A Delsarte–Yudin test of the axes through the matrices of the symmetric group on 6 objects as a ground state of −r on ℝP²⁴

N = 720 undirected axes in ℝ²⁵ act as classical particles. Two at an angle θ have the distance r = sin θ. The energy E sums −r over all 258840 pairs, and E₀ is its minimum. The candidate is the axes through all permutations of 6 objects, as orthogonal 5×5 matrices on the vectors of zero sum, scaled to unit Frobenius norm.

Bounds are rounded outwards (lower ones down, upper ones up). Unlike other decimals, differences from a bound (also as percentages) use its printed value, and shares of the slack are rounded so that they add up.

If g⁻¹g′ fixes j points, the inner product of g and g′ is (j − 1)/5. Besides the identity, the group has 265 elements with j = 0, 264 elements with j = 1, 135 elements with j = 2, 40 elements with j = 3, 15 elements with j = 4. For axes these inner products are squared.

With t = cos²θ, a pair has f(t) = −(1 − t)^(1/2). The zonal polynomials of ℝP²⁴ are P₁ = (25t − 1)/24, P₂ = (261t² − 54t + 1)/208, P₃ = (9889t³ − 4495t² + 435t − 5)/5824, … Decimals are calculated from unrounded values, and then rounded.
t | partners n | f | P₁ | P₂ | P₃
0 | 264 | −1 | −1/24 | 1/208 | −5/5824
1/25 | 400 | −0.9797959 | 0 | −29/8125 | 1426/1421875
4/25 | 40 | −0.9165151 | 1/8 | −599/130000 | −0.0017113
9/25 | 15 | −0.8 | 1/3 | 601/8125 | 7429/1421875
So E/N = ½ Σ n f = −352.2895. The candidate's structure factors S_k = 1 + Σ n P_k are S₁ = 0, S₂ = 2871/1625, S₃ = 1.1844, so it's a 1-design. Any configuration's S_k are sums of squares, and for h = Σ c_k P_k,
2E/N = 720c₀ − h(1) + Σ n (f − h) + Σ_(k≥1) c_k S_k.
A bound needs h ≤ f and c₁, c₂, … ≥ 0.

Interpolating f at its own 0, 1/25, 1/25, 4/25, 4/25, 9/25, 9/25 gives Newton coefficients −1, 0.5051026, 0.1301948, 0.07322475, 0.05266937, 0.05219066, 0.05707716, and h = −0.9793881 + 0.5085274 P₁ + 0.130299 P₂ + 0.06589469 P₃ + 0.03987211 P₄ + 0.02271128 P₅ + 0.008123739 P₆. It proves E₀/N ≥ −352.478, and misses the candidate by (c₂S₂ + c₃S₃ + c₄S₄ + c₅S₅ + c₆S₆)/2 ≈ 0.19.

In an ideal 2-design, the 719 partners would have Σt = 139/5, Σt² = 11/5. Radau quadrature puts them at 0 and the root of 139t − 11, that is at 0, 0.0791, with weights 367.71, 351.29. Let h touch f nearby. The divided differences of f at 0, 1/7, 1/7 are
order 0: −1, −0.9258201, −0.9258201
order 1: 0.5192593, 0.5400617
order 2: 0.145617
Newton's products expand as
t = 1/25 + (24/25) P₁
t(t − 1/7) = −2/1575 + (312/5075) P₁ + (208/261) P₂
So h = −0.9794145 + 0.5074411 P₁ + 0.1160472 P₂. The slack f − h = t(t − 1/7)² f⁽³⁾(ξ)/6 is nonnegative, like every derivative of f. Hence E₀/N ≥ (720c₀ − h(1))/2 ≈ (720 × (−0.9794145) − (−0.3559262))/2, and
−352.412 ≤ E₀/N ≤ −352.289.

These bounds differ by 0.123, which is 62% of the 0.199 saved over random positions. Of the slack, 5.4% comes from t = 1/25, under 0.1% from t = 4/25, 10.4% from t = 9/25 and 84.2% from S₂.

Lower degrees give −352.49 (degree 1, contacts at 0.039).